Vibrational levels v = 0 to 6 of ²⁰⁵Tl¹⁰B

The ³Σ⁻ state of ²⁰⁵Tl¹⁰B, not rotating and with electron spin ignored, is modelled in cm⁻¹ on the whole line by

H = −3.461 d²/dx² + V, V = 14030y² + 300y³ + 500y⁴ − 200y⁵ + 700y⁶, y = 1 − e⁻ˣ < 1.

Here x = 1.4(r − 2.26) for a bond length r in Å, and the reduced mass 9.5466 u gives the kinetic coefficient K = 3.461. V was fitted to CCSD(T)/def2-TZVPP energies from 1.98 to 2.84 Å (rms error 1 cm⁻¹ about its unrounded minimum) and made to keep a single well outside that range; the rounded numbers define H.

Enclose the eigenvalues E₀ < … < E₆. Could a single Morse curve have these 7 levels? All claims are about this model, not about experiment.

Bounds, including derived ones and any figure marked "at least", are rounded outwards (lower ones down, upper ones up). Unless stated otherwise, widths and differences come from the printed numbers.

A lower bound on E₆ from a trial function needs one on E₇ first. The Morse curve M = 14200(y + 0.0014)² − 16 lies under V, since V − M ≈ 15.97 − 39.76y − 170y² + 300y³ + 500y⁴ − 200y⁵ + 700y⁶ is never negative for y ≤ 1 (Sturm's theorem). Its levels, 443.9996(v + ½) − 3.461(v + ½)² − 16, are lower bounds by the min–max principle: E₀ ≥ 205.1, E₁ ≥ 642.2, E₂ ≥ 1072.3, E₃ ≥ 1495.6, E₄ ≥ 1911.9, E₅ ≥ 2321.3, E₆ ≥ 2723.7 and E₇ ≥ 3119.3.

As trial functions take φ_v = exp(−(63.53 − v)x − 63.96e⁻ˣ) L_v^(127.06 − 2v)(127.92e⁻ˣ), with L a Laguerre polynomial. They are the eigenfunctions of a Morse curve close to 14159(y + 0.00109)², and their mean energies ε and variances σ² are rational. Kato's inequalities, ε − σ²/(β − ε) ≤ E_v ≤ ε + σ²/(ε − α) for E_(v−1) ≤ α < ε < β ≤ E_(v+1), pass each level's best bound so far to its neighbour. Going down, the first step is 2731.6677 − 32.24/(3119.3 − 2731.6677) for E₆. Going up from E₀ ≤ 219.622, the first step is 654.0132 + 14.01/434.3912 for E₁.

v | ε | σ² | lower | upper
0 | 219.6210 | 6.218 | 219.606 | 219.622
1 | 654.0132 | 14.01 | 653.980 | 654.046
2 | 1082.0973 | 15.84 | 1082.059 | 1082.135
3 | 1503.8900 | 14.24 | 1503.855 | 1503.924
4 | 1919.4067 | 12.86 | 1919.375 | 1919.438
5 | 2328.6617 | 16.70 | 2328.620 | 2328.703
6 | 2731.6677 | 32.24 | 2731.584 | 2731.748

Lehmann's method uses all functions at once: if (H − λ)(H − 3119.3) is negative on a j-dimensional space, at least j levels lie between λ and 3119.3, and as at most 7 lie below that, E_(7−j) > λ. Take exp(−(57.53 + k)x − 63.96e⁻ˣ) for k = 0, …, N − 1, which span φ₀ to φ₆ at N = 7. With Ritz values from above, the widths for some of the levels, in parts per million of the fundamental (434.4 cm⁻¹), are as follows. The first row is the table above, and the others are taken before rounding. Only the first row's time includes optimizing the exponents.

functions | E₀ | E₁ | E₃ | E₄ | E₅ | E₆ | time
one each | 37 | 150 | 160 | 150 | 190 | 380 | 700 ms
N = 7 | <0.001 | 0.016 | 1.0 | 16 | 35 | 150 | 9 ms
N = 11 | <0.001 | <0.001 | <0.001 | 0.0051 | 0.046 | 3.6 | 10 ms
N = 15 | <0.001 | <0.001 | <0.001 | <0.001 | <0.001 | <0.001 | 20 ms

For v = 2, 3 and 4, ε is provably below E_v (by up to 0.0028), so the mean alone would have been a false upper bound. The best of these enclosures for ²⁰⁵Tl¹⁰B, rounded outwards, are:

v | E_v | E_v − 2E_(v−1) + E_(v−2)
0 | [219.60822, 219.60823] | –
1 | [654.00801, 654.00802] | –
2 | [1082.09772, 1082.09773] | [−6.31010, −6.31006]
3 | [1503.89278, 1503.89279] | [−6.29467, −6.29463]
4 | [1919.40696, 1919.40697] | [−6.28090, −6.28086]
5 | [2328.65241, 2328.65242] | [−6.26875, −6.26871]
6 | [2731.63971, 2731.63972] | [−6.25817, −6.25813]

A Morse spectrum has equal second differences, so these levels are not one. Extrapolating it from the lowest three gives 15E₂ − 24E₁ + 10E₀ for v = 6. That lies in [2731.35552, 2731.35601], and is too low by at least 0.28 cm⁻¹.

Gaps and ratios use the printed bounds unless stated. Intermediate decimals and uncertified values are each rounded from full precision.